Flux 0 or π in the spinless t–V model on a chain with triangles, four-rings and four sites per cell

Spinless fermions move on an infinite one-dimensional lattice with sites A, B, C and D in each cell. Each cell's bonds, with the far end's cell offset in brackets, are of five types:
  α: A–C, B–C
  β: A–D, B–D
  γ: C–D
  δ: C–A(1), C–B(1)
  ζ: D–D(1)
Coordination numbers are 3 for A and B, and 5 for C and D.

  H = Σ_bonds [−t T_ij + V n_i n_j],

with T_ij = c†_i c_j + h.c. and n_i = c†_i c_i. Here t = 1 and V = 4. In a second model t has the opposite sign on C–D, in every cell. Which has the lower ground-state energy per site e, at n = 1/8, 1/4, 1/2, 5/8 and 3/4 fermions per site?

Bounds are rounded outwards (lower ones down, upper ones up), and a tiny safety margin can shift even round values. Gaps come from the printed numbers.

Only the product of signs around a ring matters. The mean diagonal element of the k-th power of the matrix −t_ij sums closed walks of k steps. For k = 2 to 5 it is 4, −3, 40 and −70 in the first model, and 4, 3, 32 and 40 in the second, so rings of three sites tell them apart.

Lower bounds come from Anderson's argument. In a symmetry-averaged state equivalent terms have equal means, so one cell of H − μ Σ n_i has the same mean as any cluster operator h with the same total coefficient for each type of term. That mean is at least the lowest level of h over all particle numbers. The equivalent sites are A ~ B. In the second model the symmetries may change signs of c, so within a type a hopping on a reversed bond counts with a minus sign. The coefficients are optimized on the sites C0 D0 A1 B1 C1 D1, and then on C0 A1 B1 C1 D1 A2 B2 C2 D2 A3 B3 C3 D3, there with T_ij and n_i n_j allowed on further pairs, in 5 s a point. Sites are named by position, so B1 is site B of cell 1. Upper bounds are from matrix-product states of bond dimension up to 56. The gap between the two is given relative to the energy that the upper bound gains over uncorrelated sites, filled at random.

For the first model at n = 1/2, with sites numbered from 1 as listed, the coefficients on six sites, at μ = 5.6, round to
  h = −2(T_35 + T_45)/2 − 2(T_36 + T_46)/2 − 1.73 T_12 + 0.73 T_56 − 2(T_13 + T_14)/2 − T_26 + 8(n_3 n_5 + n_4 n_5)/2 + 8(n_3 n_6 + n_4 n_6)/2 + 0.41 n_1 n_2 + 3.59 n_5 n_6 + 8(n_1 n_3 + n_1 n_4)/2 + 4 n_2 n_6 − 11.2(n_3 + n_4)/2 − 1.75 n_1 − 3.85 n_5 + 0.72 n_2 − 6.32 n_6.
With 0, 1, 2, … fermions the lowest levels are about 0.00, −7.73, −12.158, −12.154, −8.09, −1.17, 9.60. The proved minimum gives e ≥ [−12.1577 + 5.6 × 2]/4 ≥ −0.2395. A separate certificate, not shown, has less rounded coefficients, and its own minimum over all particle numbers gives −0.2393.

For the second, the coefficients on six sites, at μ = 4.73, round to
  h = −2(T_35 + T_45)/2 − 2(T_36 + T_46)/2 − 0.96 T_12 + 1.96 T_56 − 2(T_13 + T_14)/2 − T_26 + 8(n_3 n_5 + n_4 n_5)/2 + 8(n_3 n_6 + n_4 n_6)/2 + 0.31 n_1 n_2 + 3.69 n_5 n_6 + 8(n_1 n_3 + n_1 n_4)/2 + 4 n_2 n_6 − 9.46(n_3 + n_4)/2 − 1.14 n_1 − 3.59 n_5 + 0.52 n_2 − 5.25 n_6.
The levels are about 0.00, −6.87, −10.307, −10.302, −6.69, 0.62, 13.08. The proved minimum gives e ≥ [−10.3074 + 4.73 × 2]/4 ≥ −0.2119. A separate certificate with less rounded coefficients gives −0.2117.

The table's other lower bounds, including all those on 13 sites, come from separate certificates that are not shown. Unless stated otherwise, what follows uses the better lower bound in each row.
n | model | lower bound, 6 sites | lower bound, 13 sites | upper bound | uncorrelated sites | gap
1/8 | first | −0.5221 | −0.4607 | −0.4463 | 0.1250 | 2.5%
1/8 | second | −0.3751 | −0.3385 | −0.3283 | 0.1250 | 2.3%
1/4 | first | −0.6147 | −0.5266 | −0.5182 | 0.5000 | 0.82%
1/4 | second | −0.5583 | −0.4155 | −0.3875 | 0.5000 | 3.2%
1/2 | first | −0.2393 | −0.2005 | −0.2001 | 2.0000 | 0.018%
1/2 | second | −0.2117 | −0.1694 | −0.1691 | 2.0000 | 0.014%
5/8 | first | 0.6391 | 0.7950 | 0.8260 | 3.1250 | 1.3%
5/8 | second | 0.6192 | 0.7807 | 0.8141 | 3.1250 | 1.4%
3/4 | first | 2.6857 | 2.7472 | 2.7510 | 4.5000 | 0.22%
3/4 | second | 2.6398 | 2.6902 | 2.6930 | 4.5000 | 0.15%

The second energy minus the first lies, at
  n = 1/8: between −0.3385 + 0.4463 = 0.1078 and −0.3283 + 0.4607 = 0.1324, so the first model is lower.
  n = 1/4: between −0.4155 + 0.5182 = 0.1027 and −0.3875 + 0.5266 = 0.1391, so the first model is lower.
  n = 1/2: between −0.1694 + 0.2001 = 0.0307 and −0.1691 + 0.2005 = 0.0314, so the first model is lower.
  n = 5/8: between 0.7807 − 0.8260 = −0.0453 and 0.8141 − 0.7950 = 0.0191, so these bounds do not decide. The trial energies differ by −0.0119.
  n = 3/4: between 2.6902 − 2.7510 = −0.0608 and 2.6930 − 2.7472 = −0.0542, so the second model is lower.
The 6-site bounds already decide n = 1/8. By continuity the two energies cross between n = 1/2 and 3/4.